From D towards DQG, one inequality at a time: methyl vinyl ketone (C₄H₆O), (6e, 6o)

The model geometry is Cs, with these bond lengths in Å: C1–C2 1.33; C2–C3 1.48; C3–C4 1.51; C3–O 1.21; C1–H1 1.08; C1–H2 1.08; C2–H3 1.08; C4–H4 1.09; C4–H5, C4–H6 1.09. Angles: C3–C2–C1 121°, C4–C3–C2 114°, O–C3–C2 123°, H3–C2–C1 122°, H1–C1–C2 120°, H2–C1–C2 123°, H4–C4–C3 110°, H5–C4–C3 110°. Dihedrals: H5–C4–C3–C2 59°, C4–C3–C2–C1 180°, O–C3–C2–C1 0°, C3–C2–C1–H1 0°, H2–C1–C2–C3 180°, H4–C4–C3–C2 180°, H3–C2–C1–H1 180°. H is the Coulomb Hamiltonian of 6 electrons in the 6 natural orbitals of a ¹A′ CASSCF/cc-pVDZ solution, with 16 inner orbitals (15 a′, 1 a″) kept full. This finite model is defined by its integrals in double precision, and its lower bounds say nothing about the continuum.

Orbitals (Cs labels; main atomic weights):
1 (a′): σ(C1–H2); H2 1s 44%, C1 2p 40%
2 (a″): π(C2–C3, C3–O); O 2p 40%, C3 2p 32%
3 (a″): π(C1–C2); C1 2p 37%, C2 2p 33%
4 (a″): π*(C1–C2, C3–O); C1 2p 41%, C2 2p 23%, C3 2p 19%
5 (a″): π*(C–C, C–O); C3 2p 40%, C2 2p 25%, O 2p 18%
6 (a′): σ*(C1–H2); H2 1s 53%, C1 2p 25%

The determinant Φ with occupations |222000⟩ lies at −229.8216 hartree. E is H's lowest singlet eigenvalue, in millihartree (mEh) from there, and −E will be called the correlation energy. Starting from the D lower bound, how much does each short violated inequality of type Q or G buy?

Energy bounds are rounded outwards (lower ones down, upper ones up). The gaps and percentages that follow come from the printed numbers.

⟨H⟩ is linear in the one- and two-electron density matrices (the moments), so its minimum under conditions that every state obeys is a lower bound, here certified in interval arithmetic. The minimizing moments are called the optimum. With annihilators a, occupations n = a†a and their total N, ⟨B†B⟩ ≥ 0 for any linear combination B of monomials aa (D), a†a† (Q) or a†a (G). The moments are spin-invariant, and obey the sum rules ⟨X(N − 6)⟩ = ⟨XS_z⟩ = 0 for X = 1 or a†a.

Full CI (95 ¹A′ functions) gives a state Ψ with the leading weights |222000⟩ 0.914, |211110⟩ 0.026, |220200⟩ 0.025, |022002⟩ 0.0073, |202200⟩ 0.0071, |202020⟩ 0.0060 and occupations 1.981, 1.937, 1.906, 0.101, 0.057, 0.018. Ψ proves E ≤ −80.07 and is numerically exact, so a lower bound's gap to that is its own slack. D gives E ≥ −2660.8, a gap of 3223% of the correlation energy, and DQG gives E ≥ −83.13 (3.8%, in 0.09 s). Each step below finds a few monomials that expose a violation in the last optimum, imposes the condition on all their combinations (a small block of its matrix), and minimizes again. Progress is given as a share of the way from D to DQG. Moments are uncertified, and those of the D optimum include the occupations 2.961, 2.104, 0.767, 0.075, 0.054, 0.039.

Step 1. The optimum violates G on orbitals 1 [σ(C1–H2)] and 2 [π(C2–C3, C3–O)]. For B = a†₁↑a₂↓, B†B = (1−n₁↑)n₂↓ = n₂↓ − n₁↑n₂↓ has the mean 0.009 in Ψ, but −2.066 in that optimum. Then E ≥ −1924.5, up by 736.3, and 29% of the way.

Step 2. The optimum violates Q on orbital 1 [σ(C1–H2)]. For B = a†₁↑a†₁↓, B†B = (1−n₁↑)(1−n₁↓) = 1 − n₁↑ − n₁↓ + n₁↑n₁↓ has the mean 0.008 in Ψ, but −1.183 in that optimum. Then E ≥ −1638.2, up by 286.3, and 40% of the way.

Step 3. The optimum violates G on orbitals 2 [π(C2–C3, C3–O)] and 3 [π(C1–C2)]. Take B₁ = a†₃↓a₂↓ and B₂ = a†₂↑a₃↑.
rounded mean of | Ψ | after step 2
B₁†B₁ = n₂↓(1−n₃↓) = n₂↓ − n₂↓n₃↓ | 0.045 | −0.075
B₂†B₂ = (1−n₂↑)n₃↑ = n₃↑ − n₂↑n₃↑ | 0.030 | −0.341
B₁†B₂ = a†₂↓a₃↓a†₂↑a₃↑ = a†₂↑a†₂↓a₃↓a₃↑ | 0.016 | −0.977
The last column's −0.341 for B₂ is already impossible, and the cross term makes it worse. For B = B₁ + B₂, ⟨B†B⟩ = −0.075 − 0.341 − 2×0.977 = −2.370, against 0.107 in Ψ. Then E ≥ −1475.2, up by 163.0, and 46% of the way.

Step 4. The optimum violates Q on orbital 2 [π(C2–C3, C3–O)]. For B = a†₂↑a†₂↓, B†B = (1−n₂↑)(1−n₂↓) = 1 − n₂↑ − n₂↓ + n₂↑n₂↓ has the mean 0.018 in Ψ, but −0.798 in that optimum. Then E ≥ −1361.8, up by 113.4, and 50% of the way.

Step 5. The optimum violates G on orbitals 1 [σ(C1–H2)], 2 [π(C2–C3, C3–O)] and 3 [π(C1–C2)]. Take B₁ = a†₃↑a₁↓ and B₂ = a†₂↑a₁↓.
rounded mean of | Ψ | after step 4
B₁†B₁ = n₁↓(1−n₃↑) = n₁↓ − n₁↓n₃↑ | 0.046 | 0.075
B₂†B₂ = n₁↓(1−n₂↑) = n₁↓ − n₁↓n₂↑ | 0.031 | −0.158
B₁†B₂ = −n₁↓a†₂↑a₃↑ | 0.000 | 0.685
The last column's −0.158 for B₂ is already impossible, and the cross term makes it worse. For B = B₁ − B₂, ⟨B†B⟩ = 0.075 − 0.158 − 2×0.685 = −1.453, against 0.077 in Ψ. Then E ≥ −1202.3, up by 159.5, and 57% of the way.

Step 6. The optimum violates Q on orbitals 2 [π(C2–C3, C3–O)] and 3 [π(C1–C2)]. Take B₁ = a†₂↑a†₂↓ and B₂ = a†₂↑a†₃↓.
rounded mean of | Ψ | after step 5
B₁†B₁ = (1−n₂↑)(1−n₂↓) = 1 − n₂↑ − n₂↓ + n₂↑n₂↓ | 0.018 | 0.000
B₂†B₂ = (1−n₂↑)(1−n₃↓) = 1 − n₂↑ − n₃↓ + n₂↑n₃↓ | 0.015 | 0.000
B₁†B₂ = −(1 − n₂↑)a†₃↓a₂↓ | −0.006 | 0.526
In the last column B₁ has a mean square of about zero, which by Cauchy–Schwarz leaves no room for such a cross term. For B = B₁ − B₂, ⟨B†B⟩ = 0.000 + 0.000 − 2×0.526 = −1.052, against 0.045 in Ψ. Then E ≥ −1096.4, up by 105.9, and 61% of the way.

Step 7. The optimum violates Q on orbitals 1 [σ(C1–H2)] and 3 [π(C1–C2)]. Take B₁ = a†₃↑a†₃↓ and B₂ = a†₁↑a†₁↓.
rounded mean of | Ψ | after step 6
B₁†B₁ = (1−n₃↑)(1−n₃↓) = 1 − n₃↑ − n₃↓ + n₃↑n₃↓ | 0.032 | 0.299
B₂†B₂ = (1−n₁↑)(1−n₁↓) = 1 − n₁↑ − n₁↓ + n₁↑n₁↓ | 0.008 | 0.000
B₁†B₂ = a₃↓a₃↑a†₁↑a†₁↓ = a†₁↑a†₁↓a₃↓a₃↑ | 0.003 | 0.585
In the last column B₂ has a mean square of about zero, which by Cauchy–Schwarz leaves no room for such a cross term. For B = B₁ − B₂, ⟨B†B⟩ = 0.299 + 0.000 − 2×0.585 = −0.871, against 0.034 in Ψ. Then E ≥ −1094.7, up by 1.7, and 61% of the way.

Step 8. The optimum violates Q on orbitals 1 [σ(C1–H2)] and 2 [π(C2–C3, C3–O)]. Take B₁ = a†₂↑a†₂↓ and B₂ = a†₁↑a†₁↓.
rounded mean of | Ψ | after step 7
B₁†B₁ = (1−n₂↑)(1−n₂↓) = 1 − n₂↑ − n₂↓ + n₂↑n₂↓ | 0.018 | 0.210
B₂†B₂ = (1−n₁↑)(1−n₁↓) = 1 − n₁↑ − n₁↓ + n₁↑n₁↓ | 0.008 | 0.000
B₁†B₂ = a₂↓a₂↑a†₁↑a†₁↓ = a†₁↑a†₁↓a₂↓a₂↑ | 0.001 | 0.451
In the last column B₂ has a mean square of about zero, which by Cauchy–Schwarz leaves no room for such a cross term. For B = B₁ − B₂, ⟨B†B⟩ = 0.210 + 0.000 − 2×0.451 = −0.692, against 0.024 in Ψ. Then E ≥ −1094.5, up by 0.2, and 61% of the way.

Step 9. The optimum violates G on orbitals 1 [σ(C1–H2)], 3 [π(C1–C2)] and 4 [π*(C1–C2, C3–O)]. Take B₁ = a†₁↑a₃↓ and B₂ = a†₁↑a₄↓.
rounded mean of | Ψ | after step 8
B₁†B₁ = (1−n₁↑)n₃↓ = n₃↓ − n₁↑n₃↓ | 0.008 | 0.081
B₂†B₂ = (1−n₁↑)n₄↓ = n₄↓ − n₁↑n₄↓ | 0.001 | −0.042
B₁†B₂ = (1 − n₁↑)a†₃↓a₄↓ | 0.000 | −0.364
The last column's −0.042 for B₂ is already impossible, and the cross term makes it worse. For B = B₁ + B₂, ⟨B†B⟩ = 0.081 − 0.042 − 2×0.364 = −0.689, against 0.009 in Ψ. Then E ≥ −1067.6, up by 26.9, and 62% of the way.

Step 10. The optimum violates G on orbitals 3 [π(C1–C2)] and 4 [π*(C1–C2, C3–O)]. Take B₁ = a†₄↓a₃↓ and B₂ = a†₃↑a₄↑.
rounded mean of | Ψ | after step 9
B₁†B₁ = n₃↓(1−n₄↓) = n₃↓ − n₃↓n₄↓ | 0.936 | 0.035
B₂†B₂ = (1−n₃↑)n₄↑ = n₄↑ − n₃↑n₄↑ | 0.033 | 0.014
B₁†B₂ = a†₃↓a₄↓a†₃↑a₄↑ = a†₃↑a†₃↓a₄↓a₄↑ | −0.154 | −0.504
In the last column the cross term's size exceeds the Cauchy–Schwarz limit √(0.035×0.014) = 0.022. For B = B₁ + B₂, ⟨B†B⟩ = 0.035 + 0.014 − 2×0.504 = −0.959, against 0.661 in Ψ. Then E ≥ −1025.7, up by 41.9, and 63% of the way.

Some later steps, taken in the same way:
step | type | the block's lowest eigenvalue | E ≥ | of the way | gap over −E
15 | Q | −0.23 | −884.6 | 69% | 1005%
20 | Q | −0.20 | −773.3 | 73% | 866%
30 | G | −0.22 | −635.4 | 79% | 694%
40 | Q | −0.11 | −509.3 | 83% | 536%

At step 10, withdrawing the block of step 1, 2, 3, 4, 5, 6, 7, 8, 9 or 10 would cost 14.5, under 0.1, 102.2, under 0.1, 6.8, 106.3, 0.7, 0.5, 68.8 or 41.9 mEh. After step 40, the whole matrices still have an eigenvalue of −0.78 in Q and −1.9 in G.